Bose–Hubbard model on the stacked triangular lattice at fixed chemical potential: moment bootstrap

Each site of the infinite stacked triangular lattice (triangular layers directly above one another) holds any number of bosons, n = b†b. A site has 6 in-plane bonds and 2 interlayer bonds.
H = −Σ_in-plane (b_i†b_j + h.c.) − 0.1 Σ_interlayer (b_i†b_j + h.c.) + 4 Σ n_i(n_i − 1) − 2 Σ n_i.
Bound e, the lowest energy per site over all particle numbers.

Bounds and proved ranges are rounded outwards (lower ends down, upper ends up). Gaps come from the rounded bounds.

For a first lower bound, dropping (b_i − b_j)†(b_i − b_j) ≥ 0 from every bond leaves 4n(n − 1) − 8.2n on each site. For n = 0, 1, 2, … this convex function starts 0, −8.2, −8.4, −0.6, 15.2, so e ≥ −8.4.

Trial states give the upper bounds −5.699 from a mean-field product with ⟨n⟩ = 1.29 and |⟨b⟩| = 1.07; −5.735 from a product of clusters of 4 sites.

The bootstrap works with the moments of a large periodic lattice's ground state, which stays a ground state when averaged over the space group, complex conjugation and the global phase. Let 1 be a neighbour of site 0 across an in-plane bond and 2 be a neighbour across an interlayer bond, and average over the choices. Then
e = −2⟨n⟩ + 4⟨b†²b²⟩ − 6⟨b₀†b₁⟩ − 0.2⟨b₀†b₂⟩.
Minimizing this under constraints that the ground state obeys gives a lower bound. For any operators O, the matrix ⟨O†O′⟩ is positive (positivity), and ⟨[H, O]⟩ = 0 (stationarity). As no O can lower the energy, the matrix G(O, O′) = ½⟨O†[H, O′] + O′†[H, O]⟩ is positive too (stability). For example,
G(b, b) = 2⟨n⟩ − 8⟨b†²b²⟩ + 6⟨b₀†b₁⟩ + 0.2⟨b₀†b₂⟩
G(b†, b†) = −2 + 14⟨n⟩ + 8⟨b†²b²⟩ − 6⟨b₀†b₁⟩ − 0.2⟨b₀†b₂⟩
G(n, n) = 6⟨b₀†b₁⟩ + 0.2⟨b₀†b₂⟩
G(b², b²) = −4⟨b†²b²⟩ − 16⟨b†³b³⟩ + 12⟨b₀†²b₀b₁⟩ + 0.4⟨b₀†²b₀b₂⟩
G(b†b², b†b²) = −6⟨b†²b²⟩ − 22⟨b†³b³⟩ − 8⟨b†⁴b⁴⟩ + 12⟨b₀†²b₀b₁⟩ + 0.4⟨b₀†²b₀b₂⟩ + 6⟨b₀†³b₀²b₁⟩ + 0.2⟨b₀†³b₀²b₂⟩
G(b†², b†²) = 8 + 112⟨n⟩ + 100⟨b†²b²⟩ + 16⟨b†³b³⟩ − 24⟨b₀†b₁⟩ − 0.8⟨b₀†b₂⟩ − 12⟨b₀†²b₀b₁⟩ − 0.4⟨b₀†²b₀b₂⟩
G(b, b†b²) = −6⟨b†²b²⟩ − 8⟨b†³b³⟩ + 6⟨b₀†²b₀b₁⟩ + 0.2⟨b₀†²b₀b₂⟩

The first rung is positivity for the operators 1, b₀², b₀³, and b, b† and n on site 0 and its 8 neighbours. Later rungs add stationarity and stability, which grow with the moments in use, and these groups of operators with their adjoints (not counting any that the first rung has):
hops (16 operators): b_i†b_j, n_j on bonds at site 0
cubics (82 operators): b_i, n_i b_i, n_i b_j, b_i†b_j² on the hops' bonds
pairs (33 operators): b_i², b_i b_j there
quartics (49 operators): b_i†²b_i², b_i†²b_i b_j, n_i n_j there
integers: ⟨O†(n₀ − m)(n₀ − m − 1)O′⟩ is positive, for m = 0…3 and O of degree 2 or less
Each dual certificate is checked in interval arithmetic. Its residual is controlled by a priori bounds ⟨b†ᵏbᵏ⟩ ≤ 2.1, 2.1, 2.3, 3.0, … for k = 1, 2, …, which follow from G(bᵏ, bᵏ) ≥ 0.

Each row keeps the earlier constraints. Where there was a choice, the first column shows the gap that each candidate would leave, and the best was taken. Gaps to −5.735 are relative to the size of the best trial state's hopping energy, which is 7.09.
gap if added | added | moments | largest matrix | e ≥ | gap | seconds (other candidates excluded)
– | first rung | 15 | 10 | −9.303 | 50% | 0.02
– | stationarity and stability | 27 | 10 | −9.303 | 50% | 0.04
hops 9.2%, cubics 11%, pairs 50%, quartics 36%, integers 38% | hops | 156 | 26 | −6.386 | 9.2% | 0.2
cubics 5.4%, pairs 6.4%, quartics 4.6%, integers 9.2% | quartics | 386 | 75 | −6.058 | 4.6% | 0.7
cubics 4.0%, pairs 4.5%, integers 4.4% | cubics | 1059 | 75 | −6.018 | 4.0% | 7
pairs 4.0%, integers 4.0% | integers | 1059 | 75 | −6.017 | 4.0% | 9
– | pairs | 1059 | 75 | −6.016 | 4.0% | 8
The last rung has 67 stationarity equations. Its gap is 6.6% without stability, 5.4%* without quartics, 5.4% without hops, 4.3% without cubics and still 4.0% without any one of stationarity, integers or pairs. An asterisk means that the solver stalled short of the optimum, and the entry is the best that was certified with those constraints or some of them.

Some optimal moments of the first and last rungs follow. They are uncertified, and quantities at an optimum use their unrounded values. Extremizing a moment on the last rung, with the energy held below the best trial state's, proves a range for it. A dash marks a first-rung moment that isn't in e, or a range that wasn't calculated.
moment | first rung | last rung | proved range
⟨n⟩ | 1.52 | 1.31 | 1.17 to 1.40
⟨b†²b²⟩ | 0.80 | 0.97 | 0.70 to 1.14
⟨b₀†b₁⟩ | 1.52 | 1.18 | 1.00 to 1.25
⟨b₀†b₂⟩ | 1.525 | 1.100 | –
⟨n₀n₁⟩ | – | 1.640 | –
⟨b†³b³⟩ | – | 0.372 | –
At the last optimum, G(b, b†b²)² ≤ G(b, b) G(b†b², b†b²) reads 1.58² ≤ 2.13 × 3.36. The density is strictly between 1 and 2, which excludes a Mott insulator of integer filling. In all, −6.016 ≤ e ≤ −5.735. Fitted to the last rung's moments, the operator A ≈ b₀ + 0.56n₀b₀ − 0.21 Σ_in-plane b_j + 0.028 Σ_interlayer b_j + 0.021n₀ Σ_in-plane b_j − 0.006n₀ Σ_interlayer b_j − 0.081 Σ_in-plane n_j b_j + 0.0081 Σ_interlayer n_j b_j has ⟨A†A⟩ = 0.000076 before rounding, against 1.3 for its first term alone, so its square is a nearly tight constraint.

With stationarity, stability, hops, quartics and cubics added, at other chemical potentials:
coefficient of Σ n | e ≥ | trial state's e | ⟨n⟩
2 | −1.84 | −1.64 | 0.60 to 0.86
0 | −3.66 | −3.41 | 0.89 to 1.14
−4 | −8.91 | −8.59 | 1.43 to 1.67
−6 | −12.33 | −11.98 | 1.70 to 1.93